O(6) quantum rotors on the kagome bilayer

Each site of the infinite kagome bilayer (one layer directly above the other) has a unit vector n with 6 components, whose squared angular momentum L² has levels l(l + 4). A site has 4 in-plane bonds and 1 interlayer bond.
H = ½ Σ L_i² − (3/2) Σ_in-plane n_i·n_j − (3/2) Σ_interlayer n_i·n_j.
Bound the ground-state energy per site, e.

Bounds are rounded outwards (lower ones down, upper ones up). Gaps come from the printed bounds.

Write the coupling as −(15/4)n·γn, where the matrix γ has 0.2 on in-plane bonds and 0.2 on interlayer bonds. Then −1 ≤ γ ≤ 1, and dropping L² gives e ≥ −15/4. Next give each bond the share |γ_ij| of its ends' kinetic energy. Its ground state is rotation invariant, and there it is |γ_ij| times the pendulum L² − (15/2) cos θ, with cos θ = n_i·n_j, which is tridiagonal on the zonal harmonics C_l, since cos θ C_l = ((l + 4)C_(l+1) + l C_(l−1))/(2l + 4). Its off-diagonal entries are negative, so putting any positive numbers in place of the C_l bounds it by the least ratio of a row's value to its C_l. Successive ratios C_l/C_(l−1) = 0.218, 0.144, 0.102, 0.0874, 1, 1, … give at least −1.635. The shares add up to ½ per site, so e ≥ −0.818.

Completing a square gives L_i² ≥ div F_i − F_i² for any tangent field F_i. For a matrix B = b(γ), let F_i be the part of (Bn)_i tangent to the sphere, and s = n_i·(Bn)_i. Then L_i² ≥ 5(B_ii − s) + s² − (Bn)_i², and s² − 5s ≥ −25/4. What is left of H is a quadratic form in unit vectors, which its extreme eigenvalue bounds, so
e ≥ (5/2) tr b − 25/8 − ½ max(b² + (15/2)γ),
with the trace taken per site and the maximum over −1 ≤ γ ≤ 1. Closed walks, with steps u = 0.2 and v = 0.2, give tr γ² = 4u² + v² = 0.2, tr γ³ = 4u³ = 0.032, tr γ⁴ = 28u⁴ + 24u²v² + v⁴ = 0.0848, tr γ⁵ = 60u⁵ + 40u³v² = 0.032 and tr γ⁶ = 264u⁶ + 420u⁴v² + 60u²v⁴ + v⁶ = 0.04768, while tr γ = 0.
b = 3 − 1.25γ has tr b = 3 and b² + (15/2)γ = 9 + 1.5625γ² ≤ 10.563, so e ≥ −0.907.
b = 2.97 − 1.34γ − 0.46γ² has tr b = 2.878 and b² + (15/2)γ = 8.8209 − 0.4596γ − 0.9368γ² + 1.2328γ³ + 0.2116γ⁴ ≤ 8.869, so e ≥ −0.365.
b = 2.94 − 1.29γ − 0.4γ² − 0.18γ³ has tr b = 2.85424 and b² + (15/2)γ = 8.6436 − 0.0852γ − 0.6879γ² − 0.0264γ³ + 0.6244γ⁴ + 0.144γ⁵ + 0.0324γ⁶ ≤ 8.647, so e ≥ −0.313.
The spherical model's b = √(7.984 − (15/2)γ) has tr b ≥ 2.7441 by Gauss quadrature, so e ≥ −0.257.

From above, independent rotors with |ψ|² = exp(κ cos θ) have ⟨cos θ⟩ = m(κ) = I₃(κ)/I₂(κ) and energy (5/8)κm − (15/4)m². No κ that was tried goes below 0. Let h = (15/2)γn. The Jastrow state |ψ|² = exp(½β Σ n·h) has, by parts, the energy ((5/8)β − ½)⟨n·h⟩. Take β = 0.35. Given the neighbours, n·h has the mean |h|m(β|h|). As m(x)/x falls, |h| ≤ 15/2, and ⟨h²⟩ ≥ 45/4 by Griffiths' inequality, ⟨n·h⟩ ≥ (3/2)m(2.625) ≥ 0.5793, and e ≤ −0.162. Let |ψ|² be the distribution of the directions of Gaussian vectors, each component with covariance R = (15/2 + 1.9 − (15/2)γ)^(−1/2). Their correlation ρ ≥ 0.1072 and 0.1025 across bonds gives ⟨n_i·n_j⟩ = (75π/256)ρ ₂F₁(½, ½; 4; ρ²) ≥ 0.09873 and 0.09440. The kinetic energy is ⅛ of the Fisher information under rotations, which forgetting the lengths can't raise. So it is at most (15/4)(R_ii (R⁻¹)_ii − 1) ≤ 0.1927, and e ≤ 0.1927 − 3 × 0.09873 − 3/4 × 0.09440 ≤ −0.174.

The table collects the lower bounds, by the degree of b. Gaps to −0.174 are relative to the best trial state's |e|, 0.174.
method | e ≥ | gap | seconds
single bonds | −0.818 | 370% | –
degree 1 | −0.907 | 421% | 0.005
degree 2 | −0.365 | 110% | 0.007
degree 3 | −0.313 | 80% | 0.02
degree 5 | −0.267 | 53% | 0.02
degree 8 | −0.258 | 48% | 0.05
square root | −0.257 | 48% | 0.2
So −0.257 ≤ e ≤ −0.174. Second-order perturbation theory gives −(2 × 9/4 + 1/2 × 9/4)/30 ≈ −0.188, which isn't excluded. Spin waves give −15/4 + 5/2 × 2.643 ≈ 2.86, above a trial state.

With N components, the coupling scaled as N(N − 1), and the better lower bound's gap relative to the size of the upper bound:
N | factor | e ≥ (bonds) | e ≥ (square root) | e ≤ | state | gap
2 | 1/15 | −0.0571 | −0.0338 | −0.0112 | Jastrow | 202%
3 | 0.2 | −0.169 | −0.068 | −0.033 | Jastrow | 106%
5 | 2/3 | −0.550 | −0.180 | −0.112 | Gaussian | 61%
9 | 2.4 | −1.945 | −0.571 | −0.443 | Gaussian | 29%
16 | 8 | −6.440 | −1.789 | −1.555 | Gaussian | 15%
32 | 496/15 | −26.43 | −7.13 | −6.64 | Gaussian | 7.4%